Quantum Max Cut on a graph with 7 vertices and 12 edges

On 7 qubits, hᵢⱼ = (1 − SWAPᵢⱼ)/2 projects on a singlet. Bound the top eigenvalue λ of Σ hᵢⱼ over the 12 edges 1–2, 2–3, 2–5, 2–6, 3–4, 3–6, 3–7, 4–5, 4–6, 5–6, 5–7, 6–7.

Bounds are rounded outwards (lower ones down, upper ones up). Percentages come from the printed bounds, and the share of λ that the matching achieves is rounded down.

Any state's score bounds λ from below. A maximum cut, {1,3,5,6} | {2,4,7}, misses 3–6, 5–6, and scores 10/2 as a product state. Singlets on the matching 2–6, 3–7, 4–5 leave 1/4 on the other edges, and score 3 + 9/4 = 5.25.

From above, a star of d edges has Σh ≤ (d+1)/2, so the positive parts of 2⟨h⟩ − 1 form a fractional matching. Its dual, yᵢ + yⱼ ≥ 1 with y = 1 on {2} and 1/2 on {3…7} (0 elsewhere), gives λ ≤ (12 + 3.5)/2 = 7.75.

Squares of Hermitian operators are nonnegative, and expand by h² = h and {hᵢⱼ, hᵢₖ} = (hᵢⱼ + hᵢₖ − hⱼₖ)/2. Images are under the 4 symmetries generated by (4 7) and (3 5).
  (9 − 5h₁₂ − 3(h₂₃ + h₂₅ + h₂₆))² = 81 − 42.5h₁₂ − 28.5(h₂₃ + h₂₅ + h₂₆) − 7.5(h₁₃ + h₁₅ + h₁₆) − 4.5(h₃₅ + h₃₆ + h₅₆), weight 21
  (8 − 3h₂₃ − 4(h₃₄ + h₃₆ + h₃₇))² = 64 − 21h₂₃ − 26(h₃₄ + h₃₆ + h₃₇) − 6(h₂₄ + h₂₆ + h₂₇) − 8(h₄₆ + h₄₇ + h₆₇), weight 11, 2 images
  (9 − 5(h₃₄ + h₄₅ + h₄₆))² = 81 − 40(h₃₄ + h₄₅ + h₄₆) − 12.5(h₃₅ + h₃₆ + h₅₆), weight 13, 2 images
  (8 − 3h₂₆ − 4(h₃₆ + h₄₆ + h₅₆ + h₆₇))² = 64 − 15h₂₆ − 18(h₃₆ + h₄₆ + h₅₆ + h₆₇) − 6(h₂₃ + h₂₄ + h₂₅ + h₂₇) − 8(h₃₄ + h₃₅ + h₃₇ + h₄₅ + h₄₇ + h₅₇), weight 11
The weighted sum is ≥ 0, with constant 21×81 + 2×11×64 + 2×13×81 + 11×64 = 5919. Dropping non-edges, each coefficient of −h should reach 894:
  1–2: 21×42.5 = 892.5, short by 1.5
  2–3, 2–5: 21×28.5 + 11×21 + 11×6 = 895.5
  2–6: 21×28.5 + 2×11×6 + 11×15 = 895.5
  3–4, 3–7, 4–5, 5–7: 11×26 + 13×40 + 11×8 = 894
  3–6, 5–6: 21×4.5 + 11×26 + 2×13×12.5 + 11×18 = 903.5
  4–6, 6–7: 2×11×8 + 13×40 + 11×18 = 894
Since h ≤ 1, λ ≤ (5919 + 1.5)/894 < 6.6225.

Diagonalization certifies 6.42170 ≤ λ ≤ 6.42171. Measured from the lower end, the stars are 21% off and these squares 3.1%. At level k of a hierarchy, a semidefinite program finds the best sum of squares of degree-k polynomials in Paulis or swaps:
  Pauli level 1 (12 moments): λ ≤ 9.0001, 40% off
  swap level 1 (53 moments): λ ≤ 6.4329, 0.17% off
  Pauli level 2 (53 moments): λ ≤ 6.42231, 0.0095% off
  swap level 2 (89 moments, 0.3 s): λ ≤ 6.42171, <0.001% off

Uncertified ⟨h⟩ at swap level 1 (in brackets, the top eigenstate), for one edge of each symmetry class: 0.62 (0.61) on 1–2, 0.59 (0.61) on 2–3, 0.63 (0.61) on 2–6, 0.67 (0.66) on 3–4, 0.04 (0.00) on 3–6, 0.62 (0.66) on 4–6. The relaxation puts 7.535 on the 21 pairs within {1…7}, where a total spin ≥ 1/2 allows (7 − 1)(7 + 3)/8 = 7.5. That constraint alone gives 6.42171, closing over 99% of the gap. Summed before rounding, the relaxation puts 4.012 on 3–4, 3–6, 3–7, 4–5, 4–6, 5–6, 5–7, 6–7, whose top eigenvalue is ≈ 4.000. That constraint alone gives 6.4319, closing 9% of the gap.

Total spin 7/2 scores 0. For each lower total spin S, the top eigenvalue, and its bound from swap level 1 with ⟨hS²⟩ = S(S+1)⟨h⟩ imposed:
  S = 5/2, irrep [6,1], dimension 7 − 1 = 6: x/2 ≈ 3.137, where x³ − 11x² + 33x − 21 = 0; bound 3.137
  S = 3/2, irrep [5,2], dimension 21 − 7 = 14: x/2 ≈ 5.265, where x⁴ − 28x³ + 280x² − 1172x + 1692 = 0; bound 5.273
  S = 1/2, irrep [4,3], dimension 35 − 21 = 14: x/2 ≈ 6.422, where x³ − 31x² + 313x − 1025 = 0; bound 6.422
Only S = 1/2 has a bound reaching λ.

By the printed squares alone, the matching achieves 5.25/6.6225 ≥ 79.2% of λ.